Anticommutators of three-fermion operators for the Hubbard model on an infinite decorated chain of five sites per cell

The number of electrons is free. h is the hopping below for each spin, plus U(n↑ − ½)(n↓ − ½) on each site of one cell. H is the sum of h over all shifts of the site numbers by multiples of 5. Enclose the ground-state energy per cell, e₀, for
  (a) the hopping (−4c₁†c₄ − 3c₂†c₃ − 4c₂†c₄ − 2c₃†c₅ − 3c₃†c₇ − 2c₅†c₆ + h.c.), with U = 8
  (b) the hopping (−c₁†c₄ − 3c₂†c₃ − 4c₂†c₄ − 4c₃†c₅ − 4c₃†c₇ − 3c₅†c₆ + h.c.), with U = 8, 16, 8, 8, 8 site by site
  (c) the hopping (−3c₁†c₄ − 2c₂†c₃ − 3c₂†c₄ − 2c₃†c₅ − 3c₃†c₇ − 4c₅†c₆ + h.c.), with U = 8
  (d) the hopping (−c₁†c₄ − c₂†c₃ − c₂†c₄ − 3c₃†c₅ − c₃†c₇ − c₅†c₆ + h.c.), with U = 24, 24, 8, 24, 24 site by site

Bounds are rounded outwards (lower ones down, upper ones up). Percentages come from the rounded numbers as printed.

(a) For the annihilator χ of one site and spin, let ζ = 2n − 1 for the opposite spin there. Let η be (U/8)ζχ plus each neighbour's annihilator times a share of that bond's hopping. Then η†η + ηη† is the number r², the sum of the squared coefficients. With A = rχ + η and B = rχ − η, A†A + BB† = 2r(r + K), where K is the site's shares of the bonds plus half its interaction. So K ≥ −r. Take, for one translate of each site,
  at c₆, η = ζc₆ − c₅ − (3/2)c₉, r² = 1 + 1 + 9/4 = 17/4
  at c₇, η = ζc₇ − 2c₃ − 2c₈ − 2c₉, r² = 1 + 4 + 4 + 4 = 13
  at c₃, η = ζc₃ − c₂ − c₅ − c₇, r² = 1 + 1 + 1 + 1 = 4
  at c₄, η = ζc₄ − (5/2)c₁ − 2c₂, r² = 1 + 25/4 + 4 = 45/4
  at c₅, η = ζc₅ − c₃ − c₆, r² = 1 + 1 + 1 = 3
Each bond's two shares add up to its hopping, so H is the sum of the K over sites and spins, and e₀ ≥ −2(√17/2 + √13 + 2 + 3√5/2 + √3) = −4 − 2√3 − 3√5 − 2√13 − √17 ≥ −25.5066.

For an upper bound, use a product of dimers, between which hopping has mean 0. A dimer with hopping t and repulsions U and U′ has the ground-state energy −√(4t² + (U + U′)²/16), and a lone electron has −U/4. Take the dimers 1–4, 2–3, 5–6, 7–9 and 8–10, repeated every ten sites. Averaging over two cells, e₀ ≤ (−√(64 + 16) − √(36 + 16) − √(16 + 16) − √(64 + 16) − √(16 + 16))/2 = −4√2 − 4√5 − √13 ≤ −18.2066.

Hence −25.5066 ≤ e₀ ≤ −18.2066, a gap of 89% of the trial energy's depth below the level of separate atoms (at −10).

(b) Take, for one translate of each site,
  at c₆, η = ζc₆ − c₅ − (1/2)c₉, r² = 1 + 1 + 1/4 = 9/4
  at c₇, η = 2ζc₇ − (5/2)c₃ − 2c₈ − 3c₉, r² = 4 + 25/4 + 4 + 9 = 93/4
  at c₃, η = ζc₃ − c₂ − 2c₅ − (3/2)c₇, r² = 1 + 1 + 4 + 9/4 = 33/4
  at c₄, η = ζc₄ − (1/2)c₁ − c₂, r² = 1 + 1/4 + 1 = 9/4
  at c₅, η = ζc₅ − 2c₃ − 2c₆, r² = 1 + 4 + 4 = 9
So e₀ ≥ −2(3/2 + √93/2 + √33/2 + 3/2 + 3) = −12 − √33 − √93 ≥ −27.3883.

Take the dimers 2–4 and 3–5 in every cell, and one electron on each remaining site. Then e₀ ≤ −√(64 + 36) − √(64 + 16) − 2 = −12 − 4√5 ≤ −20.9442.

Hence −27.3883 ≤ e₀ ≤ −20.9442, a gap of 72% of the trial energy's depth below the level of separate atoms (at −12).

(c) Take, for one translate of each site,
  at c₆, η = ζc₆ − (5/2)c₅ − 2c₉, r² = 1 + 25/4 + 4 = 45/4
  at c₇, η = ζc₇ − 2c₃ − c₈ − 2c₉, r² = 1 + 4 + 1 + 4 = 10
  at c₃, η = ζc₃ − c₂ − c₅ − c₇, r² = 1 + 1 + 1 + 1 = 4
  at c₄, η = ζc₄ − c₁ − c₂, r² = 1 + 1 + 1 = 3
  at c₅, η = ζc₅ − c₃ − (3/2)c₆, r² = 1 + 1 + 9/4 = 17/4
So e₀ ≥ −2(3√5/2 + √10 + 2 + √3 + √17/2) = −4 − 2√3 − 3√5 − 2√10 − √17 ≥ −24.6200.

Take the dimers 3–7 and 5–6 in every cell, and one electron on each remaining site. Then e₀ ≤ −√(36 + 16) − √(64 + 16) − 2 = −2 − 4√5 − 2√13 ≤ −18.1553.

Hence −24.6200 ≤ e₀ ≤ −18.1553, a gap of 79% of the trial energy's depth below the level of separate atoms (at −10).

(d) Take, for one translate of each site,
  at c₆, η = 3ζc₆ − (1/2)c₅ − (1/2)c₉, r² = 9 + 1/4 + 1/4 = 19/2
  at c₇, η = 3ζc₇ − (1/2)c₃ − (1/2)c₈ − (1/2)c₉, r² = 9 + 1/4 + 1/4 + 1/4 = 39/4
  at c₃, η = ζc₃ − (1/2)c₂ − c₅ − (1/2)c₇, r² = 1 + 1/4 + 1 + 1/4 = 5/2
  at c₄, η = 3ζc₄ − (1/2)c₁ − (1/2)c₂, r² = 9 + 1/4 + 1/4 = 19/2
  at c₅, η = 3ζc₅ − 2c₃ − (1/2)c₆, r² = 9 + 4 + 1/4 = 53/4
So e₀ ≥ −2(√38/2 + √39/2 + √10/2 + √38/2 + √53/2) = −√10 − 2√38 − √39 − √53 ≥ −29.0163.

Take the dimers 2–4 and 3–5 in every cell, and one electron on each remaining site. Then e₀ ≤ −√(4 + 144) − √(36 + 64) − 6 = −16 − 2√37 ≤ −28.1655.

Hence −29.0163 ≤ e₀ ≤ −28.1655, a gap of 39% of the trial energy's depth below the level of separate atoms (at −26).